Error bounds on the number of promoted electrons in HSC⁺

HSC⁺ lies in the yz plane, with z pointing from S to C and H on the +y side. It has S–H = 1.41 Å, S–C = 1.62 Å and ∠HSC = 77°. Ĥ is the Coulomb Hamiltonian of 8 electrons (14 more are frozen) in 8 orbitals: 7a′² 8a′² 9a′² 2a″² of Hartree–Fock (RHF) in cc-pVDZ, and the 4 virtual combinations closest to the STO-3G space. Its rounded integrals define a finite-basis problem, not the continuum one. Energies are in mEh, with totals counted from E(RHF) = −435.526 Eh. The Fock levels are 7a′ −1022 (50% on S), 8a′ −880 (61% on S), 9a′ −766 (73% on C), 2a″ −752 (74% on S), 10a′ −174 (91% on C), 3a″ −169 (74% on C), 11a′ −2 (49% on S) and 12a′ 210 (51% on S). Percentages are uncertified weights of orbitals on atoms and, below, of vectors in excitations i → a of the RHF determinant (only the largest are listed).

ψ is the lowest of 924 ¹A′ states (in Cs), and A is the number of promoted electrons, the total occupation of the orbitals that RHF leaves empty. Operators are projected on these states. Enclose ⟨A⟩ in ψ from the means E, a and standard deviations σ, Δ of Ĥ, A in trial states φ: the normalized Møller–Plesset wavefunctions through a given order. A sharp floor under the second level may be used. Bounds are rounded outwards. Widths are taken from the printed bounds; other table entries, intermediate steps and diagnostics use unrounded values.

As an exception, ratios quoted in the text come from the printed numbers. Bounds on sin θ are rounded up, and the worst-case cos θ down.

The one-electron matrix of A has the rounded eigenvalues 0 (×4), 1 (×4). Filling the unrounded ones from either end with 4 pairs gives A₋ = 0 ≤ A ≤ A₊ = 8. The determinant is an eigenstate of A, with Δ = 0, and its σ² = 326² is 14% 9a′ 2a″ → 3a″ 12a′, 10% 8a′² → 11a′² and 10% 2a″² → 3a″². The second ¹A′ level (92% 9a′ → 10a′), rounded down, is β = 99. A verified Cholesky factorization of Ĥ − β plus a rank-one term proves that only ψ lies below it (this step needs the whole matrix, and is not timed below).

Write ψ = φ cos θ + χ sin θ, with χ ⊥ φ. Any admixture of levels above β adds to the spread of φ's energy, so (Temple, Eckart) tan θ ≤ σ/(β − E), which for order 1 is 151.9/(99 + 74.3): at worst, sin θ = 0.660 and cos θ = 0.7512. If B ⪰ 0 has mean b in φ, Cauchy–Schwarz gives ⟨B⟩ ≥ ⟨ψ|B|φ⟩²/b ≥ (b cos θ − Δ sin θ)²/b for a positive bracket (Weinhold). Here a = 0.086 and Δ = 0.4053. For B = A the bracket is 0.086×0.7512 − 0.4053×0.660 = −0.203, which adds nothing to A₋. For B = 8 − A the bracket is 7.914×0.7512 − 0.4053×0.660 = 5.677, so ⟨A⟩ ≤ 8 − 5.677²/7.914 ≈ 4.0.

The same steps for each trial state, with the milliseconds taken to find it, give:
φ | dimension | ms | E | σ | a | Δ | sin θ ≤ | lower | upper
RHF | 1 | <0.1 | 0.0 | 326 | 0.000 | 0 | 0.957 | A₋ | 7.33
order 1 | 87 | 1 | −74.3 | 152 | 0.086 | 0.405 | 0.660 | A₋ | 3.92
order 2 | 625 | 2 | −86.0 | 99.1 | 0.126 | 0.493 | 0.473 | A₋ | 2.29
order 3 | 913 | 3 | −89.0 | 79.7 | 0.159 | 0.548 | 0.391 | A₋ | 1.75
order 4 | 924 | 3 | −90.1 | 68.5 | 0.169 | 0.568 | 0.341 | A₋ | 1.44
order 6 | 924 | 5 | −90.8 | 53.3 | 0.181 | 0.588 | 0.271 | A₋ | 1.06
order 8 | 924 | 6 | −91.0 | 41.7 | 0.185 | 0.594 | 0.215 | 0.01 | 0.80

Every other configuration has A ≥ 1, so the RHF determinant has a weight of at least 0.20 in ψ. The width at order 8 is 4.2 times 0.187, the distance from RHF's 0 to the uncertified true 0.187.

Diagonalization (uncertified) gives E₀ = −91.41 and ⟨A⟩ = 0.1871, and locates the slack. For some of the trial states, the table compares the bound on sin θ that an exact E₀ would allow with the true value, and then shows what the error χ is made of and how much it changes ⟨A⟩:
φ | E − E₀ | Eckart's √((E − E₀)/(β − E₀)) | true sin θ | χ | cosine of χ and (A − a)φ | linear term, sin 2θ ⟨χ, Aφ⟩ | ⟨A⟩ − a
order 1 | 17 | 0.31 | 0.15 | 45% doubles | 0.47 | 0.058 | 0.10
order 2 | 5.4 | 0.17 | 0.082 | 52% doubles | 0.59 | 0.048 | 0.061
order 3 | 2.4 | 0.12 | 0.049 | 40% doubles | 0.42 | 0.023 | 0.028
order 4 | 1.4 | 0.085 | 0.030 | 44% doubles | 0.46 | 0.016 | 0.018
order 6 | 0.65 | 0.059 | 0.015 | 34% doubles | 0.29 | 0.0053 | 0.0059

At order 2, the bound on sin θ is 5.8 times the truth: it allows for an error only 190 above E₀, while the root-mean-square excitation is 1210.

With order 8's sin θ ≤ 0.215, other observables are bounded too:
observable | range | RHF | a | Δ | lower | upper
occupation of 10a′, the number of electrons in that orbital | [0, 2] | 0 | 0.06 | 0.307 | A₋ | 0.28
dipole moment μ_y, Σqy over all charges q, about the centre of nuclear charge (in D) | [−14.1, 12] | 1.1 | 1.0 | 4.75 | −1.6 | 3.5

Varying ∠HSC, with new orbitals, order 8 gives:
∠HSC | β − E | σ | sin θ ≤ | range | a | Δ | lower | upper
77° | 190 | 41.7 | 0.215 | [0, 8] | 0.18 | 0.594 | 0.01 | 0.80
90° | 173 | 54.8 | 0.303 | [0, 8] | 0.19 | 0.598 | A₋ | 1.25
120° | 166 | 103 | 0.529 | [0, 8] | 0.20 | 0.619 | A₋ | 2.92
140° | 178 | 156 | 0.661 | [0, 8] | 0.23 | 0.653 | A₋ | 4.24
160° | 201 | 205 | 0.714 | [0, 8] | 0.26 | 0.698 | A₋ | 4.88